A sum of squares for the transverse-field Ising model on a bow tie

Each site has a spin ½ with Pauli matrices X, Y, Z, and a string is a product of these. Enclose the lowest eigenvalue E₀ of
  (a) H = Z₁Z₂ + Z₁Z₃ + Z₂Z₃ + Z₃Z₄ + Z₃Z₅ + Z₄Z₅ − 5X₁ − 5X₂ − X₃ − 5X₄ − 5X₅
  (b) H = −2Z₁Z₂ − 2Z₁Z₃ − 2Z₂Z₃ − 2Z₃Z₄ − 2Z₃Z₅ − 2Z₄Z₅ − X₁ − X₂ − X₃ − X₄ − X₅

Bounds are rounded outwards (lower ones down, upper ones up). Unless stated otherwise, percentages come from the rounded numbers as printed.

(a) Giving each term its own lowest eigenvalue, E₀ ≥ −27. The aim is to write the energy as a constant plus squares A†A, whose means cannot be negative. H is unchanged by the site permutations (1 4 2 5) and (1 2). Average the ground state over the group that these generate, and write ≃ between operators that then have equal means. Then H ≃ 2Z₁Z₂ + 4Z₁Z₃ − 20X₁ − X₃. In A†A, two strings with real coefficients leave a cross term only if they commute, and a relative factor i reverses that. Take
  A₁ = 10 − 11X₁ + iY₁Z₂ + 2iY₁Z₃
    A₁†A₁ = 226 − 220X₁ + 22Z₁Z₂ + 44Z₁Z₃ + 4Z₂Z₃ ≃ 226 − 220X₁ + 22Z₁Z₂ + 48Z₁Z₃
Let W = A₁†A₁, and compare it with the energy term by term:
operator | coefficient in W | in 12H
Z₁Z₂ | 22 | 24
Z₁Z₃ | 48 | 48
X₁ | −220 | −240
X₃ | 0 | −12
1 | 226 | 0
So 12H ≃ W − 226 + 2Z₁Z₂ − 20X₁ − 12X₃. As ⟨W⟩ ≥ 0 and no string's mean exceeds 1 in size, E₀ ≥ (−226 − 2 − 20 − 12)/12 = −65/3 ≥ −21.6667.

For an upper bound, take these blocks side by side (unnormalized, with Z = 1 on ↑):
  |↑↑⟩ + |↑↓⟩ + |↓↑⟩ + |↓↓⟩ on sites 1 and 2, with ⟨X₁⟩ = ⟨X₂⟩ = 1, ⟨Z₁⟩ = ⟨Z₂⟩ = ⟨Z₁Z₂⟩ = 0
  3|↑↑↑⟩ + 4|↑↑↓⟩ + 4|↑↓↑⟩ + 4|↑↓↓⟩ + 4|↓↑↑⟩ + 4|↓↑↓⟩ + 4|↓↓↑⟩ + 3|↓↓↓⟩ on sites 3, 4 and 5, with ⟨X₃⟩ = ⟨X₄⟩ = ⟨X₅⟩ = 56/57, ⟨Z₃⟩ = 0, ⟨Z₃Z₄⟩ = ⟨Z₃Z₅⟩ = ⟨Z₄Z₅⟩ = −7/57
A term's mean is the product of its parts' means in the blocks. This gives ⟨H⟩ = −7/57 − 7/57 − 7/57 − 5 − 5 − 56/57 − 5·(56/57) − 5·(56/57) = −1207/57 ≤ −21.1754.

Hence −21.6667 ≤ E₀ ≤ −21.1754, a gap of 2.3% of the trial energy's depth below the spectrum's mean (at 0). Numerically (uncertified) E₀ ≈ −21.3757, so the lower bound has 59% of the slack.

(b) Term by term, E₀ ≥ −17. Average as before. Then H ≃ −4Z₁Z₂ − 8Z₁Z₃ − 4X₁ − X₃. Take
  A₁ = 8Z₁Z₂ + 8Z₁Z₃ − 12Z₂Z₃ − 6Z₃Z₄ − 4X₃ − 4iY₁Z₃ + iZ₂Y₃ − 4iY₃Z₅ + 3Z₂Z₄
    A₁†A₁ = 366 + 100Z₂Z₃ − 192Z₁Z₃ − 48Z₁Z₂Z₃Z₄ − 48Z₁Z₂X₃ − 64X₁Z₂Z₃ − 48Z₁Z₄ − 192Z₁Z₂ − 64X₁ − 64Z₁X₃Z₅ + 144Z₂Z₄ − 24X₃ + 96Z₂X₃Z₅ − 72Z₃Z₄ − 36Z₂X₃Z₄ + 48X₃Z₄Z₅ + 32Y₁Y₃ − 32Z₃Z₅ − 8Z₂Z₅ ≃ 366 − 196Z₁Z₃ − 48Z₁Z₂Z₃Z₄ − 64Z₁X₂Z₃ + 88Z₁Z₄ − 192Z₁Z₂ − 64X₁ − 4Z₁X₃Z₄ − 24X₃ + 32Y₁Y₃
  A₂ = 7 − 8Z₁Z₃ + 2Z₂Z₃ − X₃ − iY₁Z₂ + 4iY₁Z₃ − Z₂Z₅
    A₂†A₂ = 136 − 112Z₁Z₃ + 20Z₂Z₃ − 14X₃ − 14Z₂Z₅ − 32Z₁Z₂ + 16X₁Z₂Z₃ − 64X₁ + 16Z₁Z₂Z₃Z₅ − 4Z₃Z₅ − 8Y₁Y₃ + 2Z₂X₃Z₅ ≃ 136 − 96Z₁Z₃ − 14X₃ − 14Z₁Z₄ − 32Z₁Z₂ + 16Z₁X₂Z₃ − 64X₁ + 16Z₁Z₂Z₃Z₄ − 8Y₁Y₃ + 2Z₁X₃Z₄
Let W = A₁†A₁ + 4A₂†A₂:
operator | in W | in 80H
Z₁Z₂ | −192 + 4·(−32) = −320 | −320
Z₁Z₃ | −196 + 4·(−96) = −580 | −640
X₁ | −64 + 4·(−64) = −320 | −320
X₃ | −24 + 4·(−14) = −80 | −80
Z₁Z₂Z₃Z₄ | −48 + 4·16 = 16 | 0
Z₁X₂Z₃ | −64 + 4·16 = 0 | 0
Z₁Z₄ | 88 + 4·(−14) = 32 | 0
Z₁X₃Z₄ | −4 + 4·2 = 4 | 0
Y₁Y₃ | 32 + 4·(−8) = 0 | 0
1 | 366 + 4·136 = 910 | 0
So 80H ≃ W − 910 − 60Z₁Z₃ − 16Z₁Z₂Z₃Z₄ − 32Z₁Z₄ − 4Z₁X₃Z₄. Thus E₀ ≥ (−910 − 60 − 16 − 32 − 4)/80 = −12.775.

For an upper bound, take these blocks side by side:
  |↑↓⟩ + |↓↑⟩ + 7|↓↓⟩ on sites 1 and 2, with ⟨X₁⟩ = ⟨X₂⟩ = 14/51, ⟨Z₁⟩ = ⟨Z₂⟩ = −49/51, ⟨Z₁Z₂⟩ = 47/51
  |↓↑↓⟩ + |↓↓↑⟩ + 7|↓↓↓⟩ on sites 3, 4 and 5, with ⟨X₃⟩ = 0, ⟨Z₃⟩ = −1, ⟨X₄⟩ = ⟨X₅⟩ = 14/51, ⟨Z₃Z₄⟩ = ⟨Z₃Z₅⟩ = 49/51, ⟨Z₄Z₅⟩ = 47/51
This gives ⟨H⟩ = −2·(47/51) − 2·(−49/51)·(−1) − 2·(−49/51)·(−1) − 2·(49/51) − 2·(49/51) − 2·(47/51) − 14/51 − 14/51 − 14/51 − 14/51 = −212/17 ≤ −12.4705.

Hence −12.775 ≤ E₀ ≤ −12.4705, a gap of 2.4% of the trial energy's depth below the spectrum's mean (at 0). Numerically E₀ ≈ −12.5731, so the lower bound has 66% of the slack. Of the unrounded lower bound's slack in the ground state, in shares rounded to add up, the squares in turn hold 8%, 30%, and the leftover terms 62%.